A sum of squares for free fermions on a star with four arms

The c are fermion operators, and n = c†c. There are N particles. Enclose the lowest eigenvalue E₀ of
  (a) H = −n₁ − (c†₁c₂ + c†₁c₃ + c†₁c₄ + c†₁c₅ + h.c.); N = 2
  (b) H = −n₁ − (2c†₁c₂ + 2c†₁c₃ + 2c†₁c₄ + 2c†₁c₅ + h.c.); N = 2
  (c) H = 3n₁ − (c†₁c₂ + c†₁c₃ + c†₁c₄ + c†₁c₅ + h.c.); N = 2

Bounds are rounded outwards (lower ones down, upper ones up). Unless stated otherwise, percentages come from the rounded numbers as printed.

(a) The aim is to write the energy as a constant plus squares A†A, whose means cannot be negative. H is unchanged by complex conjugation and the site permutations (2 3 4 5) and (2 3). Average the ground state over the group that these generate, and write ≃ between operators that then have equal means. Then H ≃ −n₁ − 8c†₁c₂. Take
  A₁ = 3c₁ − 2c₂ − 2c₃ − 2c₄ − 2c₅
    A₁†A₁ = 9n₁ + 4n₂ + 4n₃ + 4n₄ + 4n₅ − (6c†₁c₂ + 6c†₁c₃ + 6c†₁c₄ + 6c†₁c₅ − 4c†₂c₃ − 4c†₂c₄ − 4c†₂c₅ − 4c†₃c₄ − 4c†₃c₅ − 4c†₄c₅ + h.c.) ≃ 9n₁ + 16n₂ − 48c†₁c₂ + 48c†₂c₃
  A₂ = 5c†₁ + 2c†₂ + 2c†₃ + 2c†₄ + 2c†₅
    A₂†A₂ = 41 − 25n₁ − 4n₂ − 4n₃ − 4n₄ − 4n₅ − (10c†₁c₂ + 10c†₁c₃ + 10c†₁c₄ + 10c†₁c₅ + 4c†₂c₃ + 4c†₂c₄ + 4c†₂c₅ + 4c†₃c₄ + 4c†₃c₅ + 4c†₄c₅ + h.c.) ≃ 41 − 25n₁ − 16n₂ − 80c†₁c₂ − 48c†₂c₃
Let W = A₁†A₁ + A₂†A₂, and compare it with the energy term by term:
operator | coefficient in W | in 16H
c†₁c₂ | −48 − 80 = −128 | −128
n₁ | 9 − 25 = −16 | −16
n₂ | 16 − 16 = 0 | 0
c†₂c₃ | 48 − 48 = 0 | 0
1 | 41 | 0
So 16H ≃ W − 41. As ⟨W⟩ ≥ 0, E₀ ≥ −41/16 = −2.5625.

For an upper bound, take the state (unnormalized; a ket lists its sites' occupations, and its own creation operators stand in the order of those sites):
  4|11000⟩ − 3|10100⟩ − |10010⟩ − |10001⟩ − 3|01100⟩ − 2|01010⟩ − 2|01001⟩ + |00110⟩ + |00101⟩ on sites 1, 2, 3, 4 and 5, with ⟨c†₁c₂⟩ = 13/46, ⟨c†₁c₃⟩ = 5/23, ⟨c†₁c₄⟩ = ⟨c†₁c₅⟩ = 11/46, ⟨n₁⟩ = 27/46
This gives −2·(13/46) − 2·(5/23) − 4·(11/46) = −45/23 from the hopping and −27/46 from the site terms. So ⟨H⟩ = −117/46 ≤ −2.5434.

Hence −2.5625 ≤ E₀ ≤ −2.5434, a gap of 0.98% of the energy that the trial state gains by hopping (1.957). Numerically (uncertified) E₀ ≈ −2.5616, so the upper bound has 95% of the slack. Of the unrounded lower bound's slack in the ground state, in shares rounded to add up, the squares in turn hold 62%, 38%.

(b) Average as before. Then H ≃ −n₁ − 16c†₁c₂. Take
  A₁ = 2c₁ − c₂ − c₃ − c₄ − c₅
    A₁†A₁ = 4n₁ + n₂ + n₃ + n₄ + n₅ − (2c†₁c₂ + 2c†₁c₃ + 2c†₁c₄ + 2c†₁c₅ − c†₂c₃ − c†₂c₄ − c†₂c₅ − c†₃c₄ − c†₃c₅ − c†₄c₅ + h.c.) ≃ 4n₁ + 4n₂ − 16c†₁c₂ + 12c†₂c₃
  A₂ = 5c†₁ + 2c†₂ + 2c†₃ + 2c†₄ + 2c†₅
    A₂†A₂ = 41 − 25n₁ − 4n₂ − 4n₃ − 4n₄ − 4n₅ − (10c†₁c₂ + 10c†₁c₃ + 10c†₁c₄ + 10c†₁c₅ + 4c†₂c₃ + 4c†₂c₄ + 4c†₂c₅ + 4c†₃c₄ + 4c†₃c₅ + 4c†₄c₅ + h.c.) ≃ 41 − 25n₁ − 16n₂ − 80c†₁c₂ − 48c†₂c₃
Let W = 4A₁†A₁ + A₂†A₂:
operator | in W | in 9H
c†₁c₂ | 4·(−16) − 80 = −144 | −144
n₁ | 4·4 − 25 = −9 | −9
n₂ | 4·4 − 16 = 0 | 0
c†₂c₃ | 4·12 − 48 = 0 | 0
1 | 41 | 0
So 9H ≃ W − 41. Thus E₀ ≥ −41/9 ≥ −4.5556.

For an upper bound, take the state:
  6|11000⟩ − 3|10100⟩ − |10010⟩ − |10001⟩ − 4|01100⟩ − 3|01010⟩ − 3|01001⟩ + |00110⟩ + |00101⟩ on sites 1, 2, 3, 4 and 5, with ⟨c†₁c₂⟩ = 18/83, ⟨c†₁c₃⟩ = 22/83, ⟨c†₁c₄⟩ = ⟨c†₁c₅⟩ = 21/83, ⟨n₁⟩ = 47/83
This gives −4·(18/83) − 4·(22/83) − 8·(21/83) = −328/83 from the hopping and −47/83 from the site terms. So ⟨H⟩ = −375/83 ≤ −4.5180.

Hence −4.5556 ≤ E₀ ≤ −4.5180, a gap of 0.95% of the energy that the trial state gains by hopping (3.952). Numerically E₀ ≈ −4.5311, so the lower bound has 65% of the slack. The squares hold 56%, 44%.

(c) Average as before. Then H ≃ 3n₁ − 8c†₁c₂. Take
  A₁ = 4c₁ − c₂ − c₃ − c₄ − c₅
    A₁†A₁ = 16n₁ + n₂ + n₃ + n₄ + n₅ − (4c†₁c₂ + 4c†₁c₃ + 4c†₁c₄ + 4c†₁c₅ − c†₂c₃ − c†₂c₄ − c†₂c₅ − c†₃c₄ − c†₃c₅ − c†₄c₅ + h.c.) ≃ 16n₁ + 4n₂ − 32c†₁c₂ + 12c†₂c₃
  A₂ = c†₁ + c†₂ + c†₃ + c†₄ + c†₅
    A₂†A₂ = 5 − n₁ − n₂ − n₃ − n₄ − n₅ − (c†₁c₂ + c†₁c₃ + c†₁c₄ + c†₁c₅ + c†₂c₃ + c†₂c₄ + c†₂c₅ + c†₃c₄ + c†₃c₅ + c†₄c₅ + h.c.) ≃ 5 − n₁ − 4n₂ − 8c†₁c₂ − 12c†₂c₃
Let W = A₁†A₁ + A₂†A₂:
operator | in W | in 5H
c†₁c₂ | −32 − 8 = −40 | −40
n₁ | 16 − 1 = 15 | 15
n₂ | 4 − 4 = 0 | 0
c†₂c₃ | 12 − 12 = 0 | 0
1 | 5 | 0
So 5H ≃ W − 5. Thus E₀ ≥ −1.

For an upper bound, take the state:
  4|11000⟩ − 2|10100⟩ − |10010⟩ − |10001⟩ − 6|01100⟩ − 5|01010⟩ − 5|01001⟩ + |00110⟩ + |00101⟩ on sites 1, 2, 3, 4 and 5, with ⟨c†₁c₂⟩ = ⟨c†₁c₃⟩ = ⟨c†₁c₄⟩ = ⟨c†₁c₅⟩ = ⟨n₁⟩ = 1/5
This gives −8·(1/5) = −8/5 from the hopping and 3·(1/5) = 3/5 from the site terms. So ⟨H⟩ = −1. The bounds meet, so E₀ = −1.